Barta bounds for the odd (0,1) level of charges 3 and 1 in a plane at R = 4

An electron in ℝ² has H = −½Δ − 3/r_A − 1/r_B in atomic units, with A and B fixed 4 apart. With ξ = (r_A+r_B)/4 and η = (r_B−r_A)/4, the odd (0,1) state is y f(ξ)g(η), y being the coordinate across the axis, where f has no node and g has one node. We enclose its energy E without any integral.

Bounds are rounded outwards (lower ones down, upper ones up). Gaps come from the printed bounds.

For E = −(1/8)p², 2r_Ar_B(H−E) acts on fg as the sum of
X = −(ξ²−1)∂² − 3ξ∂ + p²(ξ²−1) − 16ξ and Y = −(1−η²)∂² + 3η∂ + p²(1−η²) − 8η.
X's lowest eigenvalue α and Y's second β grow with p and cancel at this level, so α + β ≥ 0 at some p proves E ≥ −(1/8)p². Barta's inequality, applied between the nodes, keeps them within the ranges of Xf/f and Yg/g for trial functions with the right numbers of nodes. These ratios have poles unless Xf and Yg vanish at the nodes.

From below, take p = 2.94, t = (ξ−1)/(ξ+1) in [0,1), and f = (ξ+1)^(1.23) e^(−2.94ξ)h(t). Then Xf/f has the term (5.88×2.73 − 16)ξ ≥ 0.0524, and the rest is −9.0774 − 2.1279t − [t(1−t)²h″ + (1.5 − 11.3t − 1.96t²)h′]/h. Put h = exp(∫v dt) with v = 0.18. That makes the rest
−9.3474 − 0.1263t + 0.4176t² − 0.0324t³,
whose turning and end values are −9.3474 at t = 0, −9.3571 at 0.15 and −9.0885 at 1. Adding the ξ term's 0.0524, α ≥ −9.305.
Put g = (η−0.72)exp(∫v dη) with v = ℓ + (η−0.72)(0.73 − 0.51η), where ℓ ≈ 2.2425 has the least degree that makes Yg vanish at 0.72. Then Yg/g = 8.6436 − 8η − 8.6436η² − (1−η²)(4.0450 + 2.7476η − 0.5474η² − 1.1191η³ + 0.2601η⁴) + 3η(1.7169 + 1.0972η − 0.51η²) − (−4.7692 − 5.5050η − 1.46η² + 1.02η³), the last bracket coming from differentiating the factor (η−0.72). That is
9.3678 − 0.0918η + 0.7004η² + 1.3168η³ − 0.8075η⁴ − 1.1191η⁵ + 0.2601η⁶,
whose turning and end values are 9.4150 at η = −1, 9.3161 at −0.84, 9.4244 at −0.38, 9.3651 at 0.06, 9.7886 at 0.82 and 9.6267 at 1. So β ≥ 9.316, α + β ≥ 0.011, and E ≥ −(1/8)(2.94)² ≥ −1.081. Here and below, coefficients are shown rounded, but each step and value uses the exact ones.

From above, take p = 2.905, and f = (ξ+1)^(1.253) e^(−2.905ξ)h(t). Then Xf/f has the term (5.81×2.753 − 16)ξ ≤ −0.00507, and the rest is −9.1594 − 2.1965t − [t(1−t)²h″ + (1.5 − 11.114t − 2.006t²)h′]/h. Put h = exp(∫v dt) with v = 0.168. That makes the rest
−9.4114 − 0.3576t + 0.3935t² − 0.0282t³,
whose turning and end values are −9.4114 at t = 0, −9.4955 at 0.48 and −9.4038 at 1. Adding the ξ term's −0.00507, α ≤ −9.408.
Put g = (η−0.711)exp(∫v dη) with v = ℓ + (η−0.711)(0.7 − 0.47η), where ℓ ≈ 2.1568 has the least degree that makes Yg vanish at 0.711. Then Yg/g = 8.4390 − 8η − 8.4390η² − (1−η²)(3.7868 + 2.4916η − 0.4901η² − 0.9721η³ + 0.2209η⁴) + 3η(1.6591 + 1.0342η − 0.47η²) − (−4.6670 − 5.2536η − 1.4η² + 0.94η³)
= 9.3192 − 0.2606η + 0.3404η² + 1.1137η³ − 0.7110η⁴ − 0.9721η⁵ + 0.2209η⁶,
whose turning and end values are 9.2885 at η = −1, 9.2422 at −0.89, 9.3998 at −0.38, 9.2880 at 0.21, 9.3780 at 0.68 and 9.0505 at 1. So β ≤ 9.400, α + β ≤ −0.008, and E ≤ −(1/8)(2.905)² ≤ −1.054.

At p = 2.94, α's floor −9.305 becomes −11.16 without the coefficient 0.18. At p = 2.94, β's floor 9.316 becomes 6.77 with the node 0.72 at 0.67, 7.76 with the node 0.72 at 0.77, 5.64 without the coefficient 0.73 and 6.78 without the coefficient −0.51. Without (ξ+1)^(1.23), Xf/f would fall like −7.18ξ and give no bound.

Tuning p, the nodes and the polynomials in the two exponents, of the listed degrees in t and η, gives these bounds on E. It starts from a fit to the finite-difference results below. The slack is how far the floors lie under α and β at the true p.
degrees | lower | upper | gap/(−E) | slack under α, β | time
0, 1 | −2.06 | −0.96 | 103% | 2, 4 | 30 ms
0, 2 | −1.28 | −1.01 | 25% | 2, 0.9 | 50 ms
1, 3 | −1.072 | −1.056 | 1.5% | 0.003, 0.06 | 70 ms
1, 4 | −1.0687 | −1.0603 | 0.79% | 0.003, 0.02 | 60 ms
2, 5 | −1.0675 | −1.0649 | 0.24% | 0.0004, 0.01 | 70 ms
3, 7 | −1.06651 | −1.06632 | 0.018% | 1×10⁻⁶, 0.001 | 80 ms
4, 9 | −1.0663958 | −1.0663891 | 0.00063% | <10⁻⁶, 4×10⁻⁵ | 0.1 s

Finite differences, uncertified, give E ≈ −1.06639 and α = −β ≈ −9.378, with g vanishing at η ≈ 0.714.